A particle in a polyiamond of 35 triangles

·· ·· ·· ·· ·· ▲A ▼B ·· ··
·· ·· ▲C ▼D ▲E ▼F ▲G ▼H ▲I
▼J ▲K ▼L ▲M ▼N ▲O ▼P ▲Q ▼R
▲S ▼T ▲U ▼V ▲W ▼X ▲Y ▼Z ··
▼a ▲b ▼c ▲d ▼e ▲f ▼g ▲h ··
·· ·· ·· ·· ·· ▼i ·· ·· ··

These equilateral triangles of side 1 are joined along their common edges. Bound the lowest eigenvalue λ₁ of the continuum −∇² with hard walls. Then enclose the next levels.

Bounds are rounded outwards (lower ones down, upper ones up), and the tabulated levels μ are rounded down. Gaps and ratios come from the printed bounds.

The area is 35√3/4, so Faber–Krahn gives λ₁ ≥ 1.198. Along the three lattice directions, chord lengths ℓ are at most (5, 5, 4) in M and N; (5, 4, 4) in E, L, O and V; (4, 4, 4) in C, D, W, X, Y, e, f and g. Each chord costs at least π²/ℓ², |∇ψ|² is 2/3 of the three squared derivatives' sum, and no triangle, listed or not, has a smaller Σ1/ℓ² than the first, so λ₁ ≥ (2π²/3)(1/25 + 1/25 + 1/16) ≥ 0.9376.

Crouzeix–Raviart functions are linear on each triangle and match only at edge midpoints. Their lowest level μ obeys μu = 16u − 4s, where s sums u over the other edges of an edge's two triangles. By Collatz–Wielandt, the largest s/u for any positive u on the 43 inner edges bounds μ from below:

edge | u | s | s/u ≤
AB | 8 | 26 | 3.250
AF | 26 | 8 + 46 + 41 = 95 | 3.654
CD | 20 | 36 + 36 = 72 | 3.600
CL | 36 | 20 + 46 + 66 = 132 | 3.667
DE | 36 | 20 + 46 + 66 = 132 | 3.667
EF | 46 | 26 + 36 + 66 + 41 = 169 | 3.674
EN | 66 | 36 + 46 + 80 + 81 = 243 | 3.682
FG | 41 | 26 + 46 + 28 + 51 = 151 | 3.683
GH | 28 | 41 + 51 + 11 = 103 | 3.679
GP | 51 | 41 + 28 + 71 + 48 = 188 | 3.687
HI | 11 | 28 + 10 = 38 | 3.455
IR | 10 | 11 + 24 = 35 | 3.500
JK | 24 | 46 + 41 = 87 | 3.625
KL | 46 | 36 + 24 + 41 + 66 = 167 | 3.631
KT | 41 | 24 + 46 + 28 + 51 = 149 | 3.635
LM | 66 | 36 + 46 + 80 + 81 = 243 | 3.682
MN | 80 | 66 + 66 + 81 + 81 = 294 | 3.675
MV | 81 | 66 + 80 + 71 + 81 = 298 | 3.680
NO | 81 | 66 + 80 + 71 + 81 = 298 | 3.680
OP | 71 | 51 + 81 + 81 + 48 = 261 | 3.677
OX | 81 | 81 + 71 + 80 + 66 = 298 | 3.680
PQ | 48 | 51 + 71 + 24 + 30 = 176 | 3.667
QR | 24 | 10 + 48 + 30 = 88 | 3.667
QZ | 30 | 48 + 24 + 38 = 110 | 3.667
ST | 28 | 41 + 11 + 51 = 103 | 3.679
Sa | 11 | 28 + 10 = 38 | 3.455
TU | 51 | 41 + 28 + 71 + 48 = 188 | 3.687
UV | 71 | 81 + 51 + 48 + 81 = 261 | 3.677
Uc | 48 | 51 + 71 + 24 + 30 = 176 | 3.667
VW | 81 | 81 + 71 + 80 + 66 = 298 | 3.680
WX | 80 | 81 + 81 + 66 + 66 = 294 | 3.675
We | 66 | 81 + 80 + 38 + 44 = 243 | 3.682
XY | 66 | 81 + 80 + 38 + 44 = 243 | 3.682
YZ | 38 | 30 + 66 + 44 = 140 | 3.685
Yg | 44 | 66 + 38 + 36 + 22 = 162 | 3.682
ab | 10 | 11 + 24 = 35 | 3.500
bc | 24 | 48 + 10 + 30 = 88 | 3.667
cd | 30 | 48 + 24 + 38 = 110 | 3.667
de | 38 | 66 + 30 + 44 = 140 | 3.685
ef | 44 | 66 + 38 + 36 + 22 = 162 | 3.682
fg | 36 | 44 + 44 + 22 + 22 = 132 | 3.667
fi | 22 | 44 + 36 = 80 | 3.637
gh | 22 | 44 + 36 = 80 | 3.637

So μ ≥ 16 − 4×188/51 = 64/51, from GP and TU. Liu's bound 1/λ₁ ≤ 1/μ + (0.1893h)² allows for what such functions miss on triangles of side h. With h = 1 it gives λ₁ ≥ 1.200. From above, take a continuous piecewise linear ψ with these values on the lattice with h = 1/2, where dots lie on the wall:

                         ·   ·   ·
                       ·   1   ·
             ·   ·   ·   3   ·   ·   ·
           ·   5   7   8   8   5   3   ·
 ·   ·   ·   7  12  14  14  11   7   3   ·
   ·   3   8  14  18  18  16  11   5   ·
     ·   8  14  18  20  18  14   7   ·
   ·   5  11  16  18  18  14   8   ·
 ·   3   7  11  14  14  13   8   ·
   ·   3   5   7   8   8   6   3   ·
     ·   ·   ·   ·   ·   3   ·   ·   ·
                       ·   ·
                         ·

With Σψ² = 6261 and Σψψ′ = 17061 over neighbouring pairs, λ₁ ≤ 32(18783 − 17061)/(18783 + 17061) ≤ 1.538. On finer meshes, the same two methods give:

h | edges | μ | lower | upper | gap/upper | time
1/2 | 191 | 1.4008 | 1.383 | 1.528 | 9.5% | 10 ms
1/4 | 802 | 1.434 | 1.429 | 1.477 | 3.2% | 20 ms
1/8 | 3284 | 1.4462 | 1.445 | 1.461 | 1.1% | 50 ms
1/16 | 13288 | 1.4504 | 1.4501 | 1.4556 | 0.38% | 0.9 s (also bounding λ₂ to λ₉)

The finest mesh also proves λ₂ ≥ ρ = 3.17. For a normalized trial state u of energy Λ < ρ and a field σ with div σ = −Λu, let η² = ∫|σ − ∇u|². Lehmann–Goerisch gives 1/λ₁ ≤ 1/Λ + ρη²/(Λ²(ρ − Λ)).

degree | triangles | η² | lower | upper Λ | gap/upper | time
2 | 140 | 0.0092 | 1.442 | 1.4596 | 1.2% | 20 ms
4 | 140 | 0.0019 | 1.4505 | 1.4541 | 0.25% | 20 ms
2 | 280, graded | 0.00143 | 1.4515 | 1.4542 | 0.19% | 20 ms
4 | 420, graded | 9.6×10⁻⁶ | 1.452820 | 1.452838 | 0.0012% | 50 ms

With λ₆ ≥ 7.66 and five trial states of degree 4, the matrix form of the same bound gives:

level | Liu, h = 1/16 | lower | upper | upper over λ₁'s
2 | 3.174 | 3.18074 | 3.18081 | 2.19
3 | 4.017 | 4.02903 | 4.02914 | 2.77
4 | 5.318 | 5.32760 | 5.32771 | 3.67
5 | 6.948 | 6.9730 | 6.9745 | 4.80